The best shape of cluster for the t–J model on the square lattice of columnar dimers at n = 5/6

Spin-½ electrons move on an infinite two-dimensional lattice with sites A and B in each cell, and the operators c are projected so that no site is doubly occupied. Each cell's bonds, with the far end's cell offset in brackets, are of three types:
  α (dimers): A–B, with t = 1, J = 0.2
  β (between dimers): B–A(1,0), with t = 0.8, J = 0.13
  γ (between dimers): A–A(0,1), B–B(0,1), with t = 0.8, J = 0.13
Each site has four bonds.

  H = Σ_bonds [−t T_ij + J(S_i·S_j − (1/4) n_i n_j)],

with T_ij = Σ_σ (c†_iσ c_jσ + h.c.), n_i = n_i↑ + n_i↓ and S_i the spin at i. There are n = 5/6 electrons per site, or 5/3 per cell, and e is the ground-state energy per site.

Which of these clusters of five sites gives the highest lower bound on e? Sites are named by position, so B10 is site B of cell (1,0).
  (a) B00 B01 A10 B10 A20
  (b) B01 A10 B10 A11 A20
  (c) A00 B00 A01 A02 A10
  (d) A00 A01 B01 A02 A11
  (e) A00 B00 B01 B02 A11
  (f) B00 A01 B01 B02 A11
  (g) A00 B00 B01 A10 B10
  (h) A00 B00 B01 A10 A11
  (i) A00 B00 A01 B01 A10

Bounds are rounded outwards (lower ones down, upper ones up). Gaps come from the printed numbers.

Averaging a ground state over the lattice's symmetries keeps its energy and gives equivalent terms equal means. All sites are equivalent. So if a cluster operator h has the same total coefficient, for each type of term, as one cell of H − μ Σ n_i, then 2e − (5/3)μ = ⟨h⟩, which is at least the lowest level λ of h over all sectors of particle number and Sᶻ. Each bound has its own best μ, and a cluster's means refer to a mixture of the lowest states of h with the right density. A cell has one α bond, one β bond and two γ bonds, so with the sites numbered as listed, equal weights are:
cluster | bonds | shape | weight of a bond (α, β, γ) | of a site
(a) | α 34, β 13 45, γ 12 | path | 1, 1/2, 2 | 2/5
(b) | α 23, β 14 35, γ 24 | path | 1, 1/2, 2 | 2/5
(c) | α 12, β 25, γ 13 34 | path | 1, 1, 1 | 2/5
(d) | α 23, β 35, γ 12 24 | tree | 1, 1, 1 | 2/5
(e) | α 12, β 35, γ 23 34 | tree | 1, 1, 1 | 2/5
(f) | α 23, β 35, γ 13 34 | star | 1, 1, 1 | 2/5
(g) | α 12 45, β 24, γ 23 | tree | 1/2, 1, 2 | 2/5
(h) | α 12, β 24 35, γ 23 45 | 4-ring, one dangling site | 1, 1/2, 1 | 2/5
(i) | α 12 34, β 25, γ 13 24 | 4-ring, one dangling site | 1/2, 1, 1 | 2/5

Upper bounds come from trial states. Uncorrelated sites, filled at random, have energy −59/1152. A Fermi sea with one fixed spin direction on each site (a net spin of 0.42 per site) gives e ≤ −0.4324. Separate strips holding 7/8 of the bonds, in matrix-product states of bond dimension 120, give e ≤ −0.4638. A gap is the distance from a lower bound to −0.4638, relative to the energy −59/1152 + 0.4638 ≈ 0.4126 gained over the uncorrelated sites.

Each bound is at its best μ. N lists the particle numbers in one optimal mixture, with uncertified probabilities.
cluster | equal weights | optimized weights | gap | N | seconds
(a) | −0.8377 | −0.7249 | 63% | 4 (0.83), 5 (0.17) | 0.1
(b) | −0.9078 | −0.7137 | 61% | 4 (0.83), 5 (0.17) | <0.1
(c) | −0.7655 | −0.7140 | 61% | 4 (0.83), 5 (0.17) | <0.1
(d) | −0.7753 | −0.6921 | 55% | 4 (0.83), 5 (0.17) | <0.1
(e) | −0.7637 | −0.7022 | 58% | 4 (0.83), 5 (0.17) | <0.1
(f) | −0.7901 | −0.6719 | 50% | 4 (0.83), 5 (0.17) | <0.1
(g) | −0.8860 | −0.6845 | 53% | 4 (0.83), 5 (0.17) | <0.1
(h) | −0.7016 | −0.6604 | 48% | 4 (0.83), 5 (0.17) | <0.1
(i) | −0.6690 | −0.6441 | 44% | 4 (0.83), 5 (0.17) | <0.1

Cluster (i) is best either way. Here a cluster with more bonds always gives the better optimized bound. Reweighting helps (g) most, by 0.2015.

The weights of (a), at μ = 2.83, round to
  h = −T_34 − 0.62 T_13 − 0.18 T_45 − 1.6 T_12 + 0.2 S_3·S_4 + 0.17 S_1·S_3 − 0.04 S_4·S_5 + 0.26 S_1·S_2 − 0.05 n_3 n_4 − 0.3425 n_1 n_3 + 0.31 n_4 n_5 − 0.065 n_1 n_2 − 1.53 n_1 − 1.35 n_2 − 0.99 n_3 − 1.3 n_4 − 0.49 n_5.
With 0, 1, 2, … electrons the lowest levels are about 0.00, −3.17, −5.40, −5.99, −6.168, −6.168. The proved minimum gives e ≥ [−6.1680 + 2.83 × 5/3]/2 ≥ −0.7257. A separate certificate, not shown, has less rounded coefficients, and its own minimum over all particle numbers gives −0.7249.

The weights of (h), at μ = 2.65, round to
  h = −T_12 − 0.5 T_24 − 0.3 T_35 − 0.79 T_23 − 0.81 T_45 + 0.2 S_1·S_2 + 0.01 S_2·S_4 + 0.12 S_3·S_5 + 0.13 S_2·S_3 + 0.13 S_4·S_5 − 0.05 n_1 n_2 − 0.25 n_2 n_4 + 0.2175 n_3 n_5 − 0.185 n_2 n_3 + 0.12 n_4 n_5 − 0.74 n_1 − 1.46 n_2 − 0.9 n_3 − 0.94 n_4 − 1.26 n_5.
The levels are about 0.00, −2.64, −4.60, −5.50, −5.739, −5.739. The proved minimum gives e ≥ [−5.7395 + 2.65 × 5/3]/2 ≥ −0.6615. A separate certificate with less rounded coefficients gives −0.6604.

For (i), at μ = 2.6, h is the sum over rows of the coefficient times the average of the operators.
operators | equal share | mean at equal shares (uncertified) | optimized coefficient, rounded
T_ij on α bonds, total −1:
  T_12 | 1/2 | 0.39 | −0.55
  T_34 | 1/2 | 0.29 | −0.45
T_ij on γ bonds, total −1.6:
  T_13 | 1/2 | 0.28 | −0.82
  T_24 | 1/2 | 0.43 | −0.78
S_i·S_j on α bonds, total 0.2:
  S_1·S_2 | 1/2 | −0.04 | 0.05
  S_3·S_4 | 1/2 | −0.01 | 0.15
n_i n_j on α bonds, total −0.05:
  n_1 n_2 | 1/2 | 0.58 | −0.22
  n_3 n_4 | 1/2 | 0.69 | 0.17
S_i·S_j on γ bonds, total 0.26:
  S_1·S_3 | 1/2 | −0.06 | 0.15
  S_2·S_4 | 1/2 | −0.08 | 0.11
n_i n_j on γ bonds, total −0.065:
  n_1 n_3 | 1/2 | 0.71 | 0.065
  n_2 n_4 | 1/2 | 0.55 | −0.13
n_i, total −5.2:
  n_1 | 1/5 | 0.85 | −0.93
  n_2 | 1/5 | 0.73 | −1.42
  n_3 | 1/5 | 0.86 | −1.27
  n_4 | 1/5 | 0.82 | −1
  n_5 | 1/5 | 0.90 | −0.58
The terms that leave no choice add −0.8 T_25 + 0.13 S_2·S_5 − 0.0325 n_2 n_5.
The levels are about 0.00, −2.60, −4.55, −5.38, −5.622, −5.620. The proved minimum gives e ≥ [−5.6222 + 2.6 × 5/3]/2 ≥ −0.6445. A separate certificate with less rounded coefficients gives −0.6441. Equal weights let ⟨n_5⟩ exceed ⟨n_2⟩ by 0.17, and the optimum brings both to about 0.83.

The gap 0.1803 of (i) splits among the terms of H by the difference of their uncertified means:
term | coefficient per site | mean in the bound | in the best trial state | part of the gap
T_ij on α bonds | −0.5 | 0.31060 | 0.26325 | 0.0237
T_ij on β bonds | −0.4 | 0.33171 | 0.16508 | 0.0667
T_ij on γ bonds | −0.8 | 0.32576 | 0.20887 | 0.0935
S_i·S_j on α bonds | 0.1 | −0.05666 | −0.38889 | −0.0332
S_i·S_j on β bonds | 0.065 | −0.43429 | −0.01284 | 0.0274
S_i·S_j on γ bonds | 0.13 | −0.09509 | −0.07032 | 0.0032
Three smaller terms, not listed, make up −0.0011. These approximate parts add up to 0.1802.

Two shapes can share H, each adding its own λ. Pairing (i) with (h) gives −0.6260 and with (f) −0.6429, and pairing it with (a), (b), (c), (d), (e) or (g) gains nothing at this precision.

Result: −0.6260 ≤ e ≤ −0.4638, a gap of 39%. The lower bound comes from pairing (i) with (h), by a separate certificate that is not shown. The best mean-field energy found, −0.4324, is too high by 0.0314 to 0.1936.

With J set to zero, the optimized bounds become (a) −0.5667, (b) −0.5667, (c) −0.5667, (d) −0.5667, (e) −0.5667, (f) −0.5667, (g) −0.5667, (h) −0.5667 and (i) −0.5667, so now (a), (b), (c), (d), (e), (f), (g), (h) and (i) tie for best.